A particle in a heptomino with one partition

A B C ·
D E F G

A to G are unit squares. A wall of zero thickness stands between B and C. Bound the lowest eigenvalue λ of the continuum −∇² in the lettered region, with ψ = 0 on its walls. Is the five-point finite-difference eigenvalue a bound here?

Bounds are rounded outwards (lower ones down, upper ones up). Gaps and percentages come from the printed bounds.

Enlarging the region lowers λ, so the enclosing 4×2 box gives λ ≥ π²(1/16 + 1/4) ≥ 3.084. Rounding it into a disc of the same area 7 also lowers it (Faber–Krahn), so λ ≥ 2.4048²π/7 ≥ 2.595. Along a wall-to-wall chord of length ℓ, the kinetic energy is at least π²/ℓ² per unit probability. Summed over the axis-parallel chords through a point, 1/ℓ² is 1/16 + 1/4 = 5/16 in D, E and F; 1/4 + 1/4 = 1/2 in A and B; 1/16 + 1 = 17/16 in G; 1/4 + 1 = 5/4 in C. So λ ≥ 5π²/16 ≥ 3.084.

The inscribed 2×2 rectangle ABDE gives λ ≤ π²/2 ≤ 4.935. A better trial state mixes the normalized ground states of two rectangles, each extended by zero: u₁ on ABDE (2×2, level 4.935) and u₂ on DEFG (4×1, level 10.49). Where they overlap, (∫uᵢuⱼ, ∫∇uᵢ·∇uⱼ) is (0.360, 1.12) for u₁u₂. These are rounded to the safe side, and ψ = 10u₁ + u₂ has ∫ψ² ≥ 108.2 and ∫|∇ψ|² ≤ 526.39, so λ ≤ 4.865.

Hersch's method gives each shared edge its own number p, and adds p∫ψ² over that edge to the energy on one side and −p∫ψ² on the other, which changes nothing in total. Each square then separates into intervals with these Robin coefficients at their ends (∞ at walls), and λ is at least the lowest square's level. The table gives each interval's two coefficients and its ground state, with rounded constants and coordinates measured within the square, and adds up the exact levels, each rounded down.

square | x ends: ground state | y ends: ground state | level ≥
A | (∞, −0.27): sin(1.38x) | (0.03, ∞): sin(1.59(1−y)) | 1.89 + 2.52 = 4.41
B | (0.27, ∞): sin(1.73(1−x)) | (−0.47, ∞): sin(1.20(1−y)) | 2.97 + 1.43 = 4.40
C | (∞, ∞): sin(πx) | (−2.38, ∞): sinh(2.34(1−y)) | 9.86 − 5.46 = 4.40
D | (∞, −0.22): sin(1.42x) | (∞, −0.03): sin(1.55y) | 2.00 + 2.40 = 4.40
E | (0.22, 1.17): cos(1.05x − 0.21) | (∞, 0.47): sin(1.82y) | 1.09 + 3.32 = 4.41
F | (−1.17, 2.38): sinh(1.07(1−x) + 0.48) | (∞, 2.38): sin(2.36y) | −1.15 + 5.57 = 4.42
G | (−2.38, ∞): sinh(2.34(1−x)) | (∞, ∞): sin(πy) | −5.46 + 9.86 = 4.40

Hence λ ≥ 4.40, set by B, C, D and G. Subdividing tightens this. Each row below uses the optimal p on its grid for the lower bound, and Rayleigh–Ritz with piecewise biquadratic functions for the upper one. Graded parts grow as 1:3:5:… from both ends.

parts per side | numbers p | functions | lower | upper | gap/upper | time
1 | 7 | 15 | 4.41 | 4.74 | 7.0% | 7 ms
2 equal | 42 | 85 | 4.49 | 4.68 | 4.1% | 10 ms
4 equal | 196 | 393 | 4.557 | 4.653 | 2.1% | 30 ms
8 equal | 840 | 1681 | 4.594 | 4.643 | 1.1% | 80 ms
8 graded | 840 | 1681 | 4.615 | 4.637 | 0.47% | 80 ms
16 graded | 3472 | 6945 | 4.6278 | 4.6343 | 0.14% | 0.4 s

The certificate's 4.40 closes 85% of the gap between the chords' 3.084 and the upper bound 4.6343.

On a box, the five-point Laplacian always underestimates λ. On this region it gives, in floating point:

spacing | inner points | eigenvalue | verdict
1/2 | 15 | 4.5614 | too low
1/3 | 43 | 4.6469 | too high
1/4 | 85 | 4.6668 | too high
1/6 | 211 | 4.6712 | too high
1/8 | 393 | 4.6675 | too high
1/12 | 925 | 4.6600 | too high
1/16 | 1681 | 4.6548 | too high
1/24 | 3865 | 4.6487 | too high

It errs on both sides, so it is no bound of either kind.